Building the Kantorovich potential of three electrons on 6 sites of a simple cubic lattice

A finite lattice model has three electrons, at most one per site. The sites are A (1,0,0), B (0,1,0), C (1,2,0), D (1,0,1), E (1,1,1), F (1,2,1). The screened pair energy 100 exp(−r/3)/r is rounded to w = 72, 44, 32, 26, 21 at squared distances r² = 1, 2, 3, 4, 5. The mean occupations are ρ = A 0.5, B 0.6, C 0.25, D 0.4, E 0.7, F 0.55. A plan is a mixture of configurations (lists of occupied sites) with these means, and V is the least mean repulsion of any plan. No quantum state with these occupations has less.

The pair energies are
   B  C  D  E  F
A 44 26 72 44 21
B    44 32 44 32
C       21 44 72
D          72 26
E             72

Given any potential u on the sites, call a configuration's repulsion minus its sum of u its net energy. If c is the lowest of the 20 net energies, averaging gives V ≥ c + Σ u_i ρ_i. Start from the Fermi–Amaldi potential, 2/3 of Σ_{j≠i} w_ij ρ_j, rounded: u = A 69, B 63, C 79, D 83, E 85, F 72. The lowest are BCD, BDF, with c = 97 − 63 − 79 − 83 = −128, so V ≥ −128 + 224.35 = 96.35.

If every lowest configuration has at most k electrons in a set S, but ρ(S) > k, raising u on S by δ gains δ(ρ(S) − k), until a fuller configuration ties. Each step scans many sets for an S with a large gain. It lists the configurations that are lowest, then one that ties with them soonest and its present net energy.
1. S = BE has ρ = 1.3 but gets 1 from BCD, BDF. BCE has 2 there, at 132 − 63 − 79 − 85 = −95, so δ = 33. Now u = (69, 96, 79, 83, 118, 72), c = −161, V ≥ 106.25.
2. S = AEF has ρ = 1.75 but gets at most 1 from BCD, BCE, BDF. ACE has 2 there, at 114 − 69 − 79 − 118 = −152, so δ = 9. Now u = (78, 96, 79, 83, 127, 81), c = −170, V ≥ 113.
3. S = EF has ρ = 1.25 but gets 1 from ACE, BCE, BDF. BEF has 2 there, at 148 − 96 − 127 − 81 = −156, so δ = 14. Now u = (78, 96, 79, 83, 141, 95), c = −184, V ≥ 116.5.
4. S = DE has ρ = 1.1 but gets 1 from ACE, BCE, BDF, BEF. BDE has 2 there, at 148 − 96 − 83 − 141 = −172, so δ = 12. Now u = (78, 96, 79, 95, 153, 95), c = −196, V ≥ 117.7.
5. S = ADEF has ρ = 2.15 but gets at most 2 from ACE, BCE, BDE, BDF, BEF. AEF has 3 there, at 137 − 78 − 153 − 95 = −189, so δ = 7. Now u = (85, 96, 79, 102, 160, 102), c = −210, V ≥ 118.75.
6. S = AB has ρ = 1.1 but gets 1 from ACE, AEF, BDE, BDF, BEF. ABE has 2 there, at 132 − 85 − 96 − 160 = −209, so δ = 1. Now u = (86, 97, 79, 102, 160, 102), c = −211, V ≥ 118.85.

The lowest configurations can now be mixed into ρ, and such a plan attains the bound:
probability | configuration | repulsion | sum of u
0.3 | BDF | 32 + 32 + 26 = 90 | 301
0.25 | ACE | 26 + 44 + 44 = 114 | 325
0.15 | AEF | 44 + 21 + 72 = 137 | 348
0.1 | ABE | 44 + 44 + 44 = 132 | 343
0.1 | BDE | 32 + 44 + 72 = 148 | 359
0.1 | BEF | 44 + 32 + 72 = 148 | 359
Hence V = 0.3·90 + 0.25·114 + 0.15·137 + 0.1·132 + 0.1·148 + 0.1·148 = 118.85, which is 49.8 below the mean field, Σ_{i<j} w_ij ρ_i ρ_j ≈ 168.65. Relative to that 49.8, the gap was 45% initially, 25% after step 1, 4.7% after step 3 and 0.20% after step 5.